Cutting a pentagonal bipyramid into fragments: lower bounds in the Hubbard model

The seven sites have one orbital each, and the 15 bonds are 1–2–3–4–5–6, 1–5, 1–6, 1–7, 2–6, 2–7, 3–6, 3–7, 4–6, 4–7 and 5–7. The Hamiltonian is H = −t Σ hᵢⱼ + U Σ nᵢ↑nᵢ↓, where hᵢⱼ = Σσ (c†ᵢσ cⱼσ + h.c.) hops along a bond. Here t = 1 and U = 12, so energies are in units of t.

We bound E₀, the lowest energy of this finite lattice model with six electrons, using interacting pieces of at most six sites.

Bounds are rounded outwards (lower ones down, upper ones up, after a tiny safety margin that can shift even round values), unless marked “about”. Gaps and percentages come from the printed numbers.

From above, the best determinant found, which breaks spin symmetry with |n↑ − n↓| up to 0.95, gives −3.889 and a Lanczos vector of spin 0 over 1225 determinants gives E₀ ≤ −5.254, with a hopping energy of −6.89. For a lower bound, put xᵢ = nᵢ − 1 and qᵢ = xᵢ²/2. Since Σxᵢ = −1, the on-site terms equal 12Σqᵢ − 6, and any multiple μ(Σxᵢ + 1) can be subtracted. If H is cut into pieces, E₀ is at least the sum of their lowest eigenvalues, each taken over all electron numbers N and spins S (Anderson's bound).

Start with the connected triples. Each term is shared equally among those of the 30 pieces that contain it. Here μ = −3.6, which leaves a constant of −2.4. Like pieces share a row.

piece | how many | N, S | energy ≥
−0.25(h₁₂ + h₂₃) + q₁ + q₂ + q₃ + 0.3(x₁ + x₂ + x₃) | 5 | 3, 1/2 | −0.310
−0.25h₁₂ − 0.2(h₁₆ + h₂₆) + q₁ + q₂ + 0.8q₆ + 0.3(x₁ + x₂) + 0.24x₆ | 10 | 2, 0 | −0.482
−0.2(h₁₆ + h₃₆) + q₁ + q₃ + 0.8q₆ + 0.3(x₁ + x₃) + 0.24x₆ | 10 | 3, 1/2 | −0.227
−0.2(h₁₆ + h₁₇) + q₁ + 0.8(q₆ + q₇) + 0.3x₁ + 0.24(x₆ + x₇) | 5 | 3, 1/2 | −0.229

So E₀ ≥ −2.4 − 5×0.310 − 10×0.482 − 10×0.227 − 5×0.229 = −12.185. The pieces' ground states disagree: ⟨h₁₆⟩ is 0.98 in {1, 3, 6} but 1.20 in {1, 5, 6} (the symmetry-averaged trial state has 0.44), and ⟨q₆⟩ is 0.051 in {1, 6, 7} but 0.222 in {4, 5, 6} (the trial state has 0.101). Moving a little of a term to the piece where it contributes the higher energy raises the sum.

The next table tunes the shares, then adds a free-electron piece that spans the whole graph (its minimum is −Σ|one-electron levels|), and then lets overlapping pieces trade terms Sᵢ·Sⱼ, xᵢxⱼ and longer hops that cancel in the sum. Each entry has its own tuned μ.

pieces | how many | sites in each | equal | tuned | free piece | trades | gap/hopping energy | seconds
bonds | 15 | 2 | −15.683 | −15.507 | −9.631 | −9.631 | 64% | 0.2
stars (a site and its neighbours) | 7 | 5–6 | −6.334 | −6.071 | −6.071 | −5.848 | 8.6% | 5.2
connected triples | 30 | 3 | −12.153 | −9.168 | −8.656 | −8.223 | 43% | 0.9
triangles and squares | 15 | 3–4 | −10.511 | −9.100 | −8.701 | −8.448 | 46% | 0.5
connected sets of four | 35 | 4 | −9.258 | −7.478 | −7.439 | −7.118 | 27% | 1.5
fused triangles and squares (joined in pairs where they share two or more sites) | 5 | 6 | −6.033 | −5.811 | −5.811 | −5.578 | 4.7% | 3.4

For the fused triangles and squares, the three steps remove 28%, 0% and 30% of the equal shares' gap. The connected triples end above the triangles and squares, although the latter have up to four sites. Without the free piece, the tuned bonds do worse than simply dropping U, which gives about −11.11.

Here is a whole certificate on the fused triangles and squares, with the shares from the column “trades” rounded. Here μ = −3.56, which leaves a constant of −2.44. Copies are images under the symmetries of H. A piece's slack is its mean in the symmetry-averaged trial state less its bound.

piece | copies | N, S | energy ≥ | slack
−0.27(h₁₂ + h₃₄) − 0.01(h₁₃ + h₂₄) + 0.02h₁₄ − 0.24(h₁₆ + h₁₇ + h₄₆ + h₄₇) − 0.46h₂₃ − 0.26(h₂₆ + h₂₇ + h₃₆ + h₃₇) + 1.46(q₁ + q₄) + 4.54(q₂ + q₃) + 2.4(q₆ + q₇) + 0.34(x₁ + x₄) + 1.45(x₂ + x₃) + 0.71(x₆ + x₇) − 0.15(x₁x₂ + x₃x₄) + 0.09(x₁x₃ + x₂x₄) − 0.18x₁x₄ − 0.39(x₁x₆ + x₁x₇ + x₄x₆ + x₄x₇) + 0.3x₂x₃ + 0.39(x₂x₆ + x₂x₇ + x₃x₆ + x₃x₇) − 0.02(S₁·S₂ + S₃·S₄) + 0.08(S₁·S₃ + S₂·S₄) − 0.16S₁·S₄ − 0.01(S₁·S₆ + S₁·S₇ + S₄·S₆ + S₄·S₇) + 0.04S₂·S₃ + 0.01(S₂·S₆ + S₂·S₇ + S₃·S₆ + S₃·S₇) | 5 | 2, 0 | −0.640 | 0.075
−0.02(x₁ + x₂ + x₃ + x₄ + x₅) + 0.01(x₆ + x₇) | 1 | free | −0.121 | 0.131

So E₀ ≥ −2.44 − 5×0.640 − 0.121 = −5.761. The slacks of all copies add up to 0.506, which is this certificate's gap up to rounding, and 74% of that lies in the piece on {1, 2, 3, 4, 6, 7} and its images. The best entry in the table of all the cuts gives −5.578 ≤ E₀ ≤ −5.254.